An exciton in a polarizable monolayer in a magnetic field

The Rytova–Keldysh attraction with screening length r₀ = 5 is v = ∫₀^∞ e^(−t) dt/√(r² + 25t²). In excitonic units the relative motion in the continuum plane has H = −½∇² + V, with V = −v + 0.005r² for equal masses and zero pseudomomentum in a field B = 0.2. Enclose E, the second level with angular momentum m = 0.

Bounds are rounded outwards (lower ones down, upper ones up), and coefficients so as to lower each tangent and raise the parabola. Gaps and percentages come from the printed numbers.

Near 0, v ≈ 0.2 ln(5.615/r) + 0.04r, and far out v ≈ 1/r − 25/r³. Since V ≥ −1/r, the Coulomb level with one node, n = 3/2, gives E ≥ −1²/(2·1.5²) = −2/9. V is convex in 1/r, so it lies above its tangent at r = 3.2, 0.0786 − 0.7399/r. Hence E ≥ 0.0786 − 0.7399²/(2·1.5²) ≥ −0.0431. V is concave in r², so it lies below the parabola −0.2048 + 0.007156r² that touches at r = 5. Its frequency is ω = √0.014312, so E ≤ −0.2048 + 3ω ≤ 0.1541.

Some values, each from the unrounded v:
r | r·v | V | tangent | parabola
0.1 | 0.0809 | −0.809 | −7.32 | −0.205
0.5 | 0.251 | −0.501 | −1.40 | −0.203
1 | 0.379 | −0.374 | −0.661 | −0.198
2 | 0.538 | −0.249 | −0.291 | −0.176
3 | 0.637 | −0.167 | −0.168 | −0.140
5 | 0.755 | −0.0259 | −0.0694 | −0.0259
7 | 0.822 | 0.128 | −0.0271 | 0.146
10 | 0.881 | 0.412 | 0.00461 | 0.511
20 | 0.955 | 1.95 | 0.0416 | 2.66

Temple's E ≥ ⟨H⟩ − variance/(ρ − ⟨H⟩) needs a floor ρ under all but two levels of m = 0. The tangent at r = 4.5, with n = 5/2, gives 0.2541 − 1.42²/(2·2.5²) ≥ 0.0927, which is below E. Counting nodes in a staircase below V gives ρ = 0.327.

Lehmann's and Ritz's bounds from (1 + αr)exp(−αr), with a geometric sequence of α chosen afresh in each row. The moments (uncertified) are Ritz's, and the variance is that of the mixture with the highest Temple bound. Gaps are relative to the last ⟨v⟩.
functions | first α | ratio | ⟨r⟩ | ⟨v⟩ | variance | lower | upper | gap/⟨v⟩ | seconds, given the α
2 | 0.54 | 1.3 | 5.16 | 0.188 | 0.013 | 0.066 | 0.132 | 0.34 | 0.05
3 | 0.75 | 1.2 | 4.52 | 0.200 | 0.0045 | 0.091 | 0.111 | 0.10 | 0.03
4 | 0.9 | 1.2 | 4.35 | 0.202 | 0.0027 | 0.0993 | 0.1079 | 0.044 | 0.04
6 | 0.5 | 1.2 | 4.49 | 0.197 | 2.7e-4 | 0.10463 | 0.10563 | 0.0051 | 0.06
9 | 0.6 | 1.2 | 4.50 | 0.197 | 2.8e-5 | 0.10533 | 0.10544 | 5.6e-4 | 0.09
13 | 0.5 | 1.2 | 4.50 | 0.197 | 6.4e-6 | 0.105416 | 0.105431 | 7.6e-5 | 0.1
18 | 0.7 | 1.2 | 4.50 | 0.197 | 7.0e-7 | 0.1054271 | 0.1054296 | 1.3e-5 | 0.2

So 0.1054271 ≤ E ≤ 0.1054296. Half of the variance comes from r < 9.0 with two functions, and from r < 7.4 with 18. Relative to ⟨v⟩, the earlier lower bounds fall short of the best upper one by 166% (Coulomb) and 75% (tangent).

Some low levels:
m, level | tangent | parabola | lower | upper
0, 1 | −0.2552 | −0.1276 | −0.18125 | −0.18124
1, 1 | −0.0431 | 0.0284 | 0.00675 | 0.00678
0, 2 | −0.0431 | 0.1541 | 0.10542 | 0.10543
2, 1 | 0.0927 | 0.1541 | 0.14150 | 0.14151
1, 2 | 0.0927 | 0.2702 | 0.23747 | 0.23752
0, 3 | 0.0927 | 0.3814 | 0.33420 | 0.33437
So 2p lies at least 0.0986 below 2s.